Two equal rooms joined by three doors

The hard box 0 < x < 12, 0 < y < 6 has a thin hard wall at x = 6, open for 0 < y < 1, 2 < y < 3 and 4 < y < 5. Bound the lowest levels of the continuum −∇².

Bounds, including those on the lowest level's shift, are rounded outwards (lower ones down, upper ones up). Gaps and the shift come from the printed numbers.

Without the wall, the first levels are 5π²/144 = 0.3427 and π²/18 = 0.5483114. With the doors shut, the first is π²/18 = 0.5483114. At energy E, the mode sin qy with q = mπ/6 has κ = √(q² − E), and with unit value at the wall and zero at both ends, its slope drops there by D = 2κ coth 6κ.

Weinstein's method lowers the levels by relaxing ψ = 0 on the wall to the single condition ∫gψ dy = 0. Take g = 5 on (1, 1.25), 4 on (1.25, 1.75), 11 on (1.75, 2), 12 on (3, 3.25), 6 on (3.25, 3.75), 10 on (3.75, 4), 7 on (5, 5.25) and 1 on (5.25, 6), so that G = ∫g sin qy dy = [5 cos(q) − cos(5q/4) + 7 cos(7q/4) − 11 cos(2q) + 12 cos(3q) − 6 cos(13q/4) + 4 cos(15q/4) − 10 cos(4q) + 7 cos(5q) − 6 cos(21q/4) − cos(6q)]/q. At E = 0.526:

m | κ | D | G | G²/D ≤
1 | 0.501841i | −7.645 | 13.4294 | −23.59
2 | 0.7554 | 1.511 | 0.147 | 0.02
3 | 1.3933 | 2.787 | −0.248 | 0.03
4 | 1.965 | 3.930 | 2.439 | 1.52
5 | 2.5155 | 5.031 | −0.011 | 0.01
6 | 3.0567 | 6.113 | −9.240 | 13.97
7 | 3.5927 | 7.185 | 0.145 | 0.01
8 | 4.1255 | 8.251 | 4.178 | 2.12
9 | 4.656 | 9.312 | −0.015 | 0.01
10 | 5.186 | 10.37 | 0.840 | 0.07

The later terms add at most 5.36, for a total of at most −0.47. A negative total means that the constraint removes the one level below E, so λ₁ ≥ 0.526. From above, let ψ solve −∇²ψ = Eψ in each room. Across the doors it is piecewise linear, with 0 at the ends and 1 at 0.5, 6 at 2.5 and 4 at 4.5. Its transform is F = [4 sin(q/2) − 2 sin(q) − 12 sin(2q) + 24 sin(5q/2) − 12 sin(3q) − 8 sin(4q) + 16 sin(9q/2) − 8 sin(5q)]/q². At E = 0.535:

m | κ | D | F | F²D ≤
1 | 0.51073i | −13.20 | 4.416 | −257.4
2 | 0.7494 | 1.499 | −0.244 | 0.1
3 | 1.390 | 2.780 | −0.336 | 0.4
4 | 1.9625 | 3.925 | −1.974 | 15.3
5 | 2.5137 | 5.027 | −0.134 | 0.1
6 | 3.0553 | 6.111 | 4.458 | 121.5
7 | 3.5915 | 7.183 | −0.116 | 0.1
8 | 4.1244 | 8.249 | −1.481 | 18.1
9 | 4.6553 | 9.311 | −0.217 | 0.5
10 | 5.185 | 10.37 | −0.136 | 0.2

The later terms add at most 95.3, for a total of at most −5.8. This has the sign of ∫|∇ψ|² − Eψ², so λ₁ ≤ 0.535. With several functions of each kind the sums become matrices, whose negative eigenvalues count the levels. The first row below starts afresh, with a constant g on each piece of wall and a single hat function in each door, and later rows subdivide these, most finely near the wall's tips. Levels that the first row already fixes to within 0.05% are left out.

functions g, ψ | λ₁ | λ₃ | λ₄ | λ₁'s gap/shift | time
3, 3 | 0.522 to 0.535 | 1.264 to 1.315 | 1.335 to 1.357 | 67% | 0.1 s
11, 8 | 0.5265 to 0.5315 | 1.282 to 1.302 | 1.347 to 1.354 | 26% | 0.1 s
22, 19 | 0.5282 to 0.5295 | 1.288 to 1.294 | 1.349 to 1.351 | 6.7% | 0.2 s
49, 46 | 0.528761 to 0.528857 | 1.290 to 1.292 | 1.350 to 1.351 | 0.49% | 0.6 s

The shift of λ₁ from the shut room is 0.01945 to 0.01956, and the table divides by the first. This shift is also the splitting from the lowest odd state, since that ignores the doors.